Lowest level of a double bend of a quantum well with 500 meV barriers

In this cross-section the outer rectangles reach to infinity. The inner columns are 5, 3 and 5 nm wide, and the inner row is 8 nm high.

  1   [2]   3    4    5
  6   [7]  [8]  [9]  10
 11   12   13  [14]  15

Brackets mark the well material, with V = 0 and effective mass m = 0.04. Elsewhere V = 500 meV and m = 0.08. Bound the lowest level E of −∇·c∇ + V in the plane, where c = (38.1/m) meV·nm², and its binding energy below the continuum of the quantum wells. Then bound the probabilities of some well-occupied rectangles.

Bounds, including those on the binding energy and probabilities, are rounded outwards (lower ones down, upper ones up). Gaps, binding energies and the probabilities' ranges come from the printed bounds.

In meV and nm, c = 952.5 in the well and 476.3 outside. Motion along any one column or row costs at least that line's one-dimensional lowest level ε.

line | well widths | ε ≥
column 1, 6, 11 | no well | 500
column 2, 7, 12 | unbounded | 0
column 3, 8, 13 | 8 nm | 67.1
column 4, 9, 14 | unbounded | 0
column 5, 10, 15 | no well | 500
row 1, 2, 3, 4, 5 | 5 nm | 121.8
row 6, 7, 8, 9, 10 | 13 nm | 33
row 11, 12, 13, 14, 15 | 5 nm | 121.8

The outermost lines put the continuum's edge between 121.880 and 121.881. With ε as the potential along the other axis, and the smaller c throughout, the adiabatic bound is E ≥ 43.2 by columns and 61.1 by rows. Hard walls around a 13×8 nm rectangle give E ≤ 952.5×233π²/10816 ≤ 202.6, too high to show binding.

Hersch's method gives each shared border its own number p, and adds p∫ψ² over that border to the energy on one side and −p∫ψ² on the other, which changes nothing in total. Each rectangle then separates into intervals with these Robin coefficients at their ends (c∂ψ/∂n + pψ = 0), and E is at least the lowest rectangle's level. The table gives each interval's two coefficients and its ground state, with rounded constants and coordinates measured within the rectangle, and adds up the exact levels, each rounded down.

rectangle | x ends: ground state | y ends: ground state | level ≥
1 | (open, −440): exp(0.924x) | (−50, open): exp(−0.105y) | 500 − 406.6 − 5.3 = 88.1
2 | (440, 280): cos(0.334x − 0.95) | (−150, open): exp(−0.157y) | 105.9 − 23.7 = 82.2
3 | (−280, −20): cosh(0.621(3−x) − 0.068) | (−330, open): exp(−0.693y) | 500 − 183.8 − 228.7 = 87.5
4 | (20, 330): sin(0.271(5−x) + 0.37) | (−460, open): exp(−0.966y) | 500 + 34.8 − 444.4 = 90.4
5 | (−330, open): exp(−0.693x) | (−290, open): exp(−0.609y) | 500 − 228.7 − 176.6 = 94.7
6 | (open, −450): exp(0.945x) | (290, 50): sin(0.212y + 0.33) | 500 − 425.2 + 21.3 = 96.1
7 | (450, −40): sin(0.194x + 0.39) | (460, 150): sin(0.220y + 0.43) | 35.7 + 46.2 = 81.9
8 | (40, 40): cos(0.166x − 0.25) | (330, 330): cos(0.241y − 0.96) | 26.1 + 55.2 = 81.3
9 | (−40, 450): sin(0.194(5−x) + 0.39) | (150, 460): sin(0.220(8−y) + 0.43) | 35.7 + 46.2 = 81.9
10 | (−450, open): exp(−0.945x) | (50, 290): sin(0.212(8−y) + 0.33) | 500 − 425.2 + 21.3 = 96.1
11 | (open, −330): exp(0.693x) | (open, −290): exp(0.609y) | 500 − 228.7 − 176.6 = 94.7
12 | (330, 20): sin(0.271x + 0.37) | (open, −460): exp(0.966y) | 500 + 34.8 − 444.4 = 90.4
13 | (−20, −280): cosh(0.621x − 0.068) | (open, −330): exp(0.693y) | 500 − 183.8 − 228.7 = 87.5
14 | (280, 440): cos(0.334x − 0.72) | (open, −150): exp(0.157y) | 105.9 − 23.7 = 82.2
15 | (−440, open): exp(−0.924x) | (open, −50): exp(0.105y) | 500 − 406.6 − 5.3 = 88.1

Hence E ≥ 81.3, set by rectangle 8. Subdividing tightens this. Each row below uses the optimal p on its grid for the lower bound, and Rayleigh–Ritz with piecewise biquadratic functions for the upper one. Those end in exponential tails.

parts per inner side | per open side | numbers p | lower | upper | gap/binding | time
1 | 1 | 22 | 82.32 | 99.22 | 47% | 9 ms
2 | 2 | 104 | 84.75 | 86.30 | 4.3% | 20 ms
4 | 4 | 448 | 85.38 | 85.74 | 0.99% | 60 ms
8 | 8 | 1856 | 85.593 | 85.680 | 0.24% | 0.4 s
16 | 17 | 8068 | 85.652 | 85.675 | 0.064% | 2.2 s

It binds by 36.205 to 36.229 meV (the table divides by the first), where the adiabatic bound allows 60.8 and the certificate 40.6.

Add a potential ±v where the ground state has probability P. As a trial state it gives E(±v) ≤ E ± vP, so with E ≤ 85.675, Hersch's lower bounds on E(+v) and E(−v) confine P.

place | v | E(+v) ≥ | E(−v) ≥ | proved range of P | best trial state
8 | 5 | 86.941 | 84.219 | 25.3% to 29.2% | 27.2%
7 | 5 | 86.915 | 84.203 | 24.8% to 29.5% | 27.1%
2 | 5 | 85.907 | 85.247 | 4.6% to 8.6% | 6.5%
the barrier | 5 | 85.861 | 85.322 | 3.7% to 7.1% | 5.4%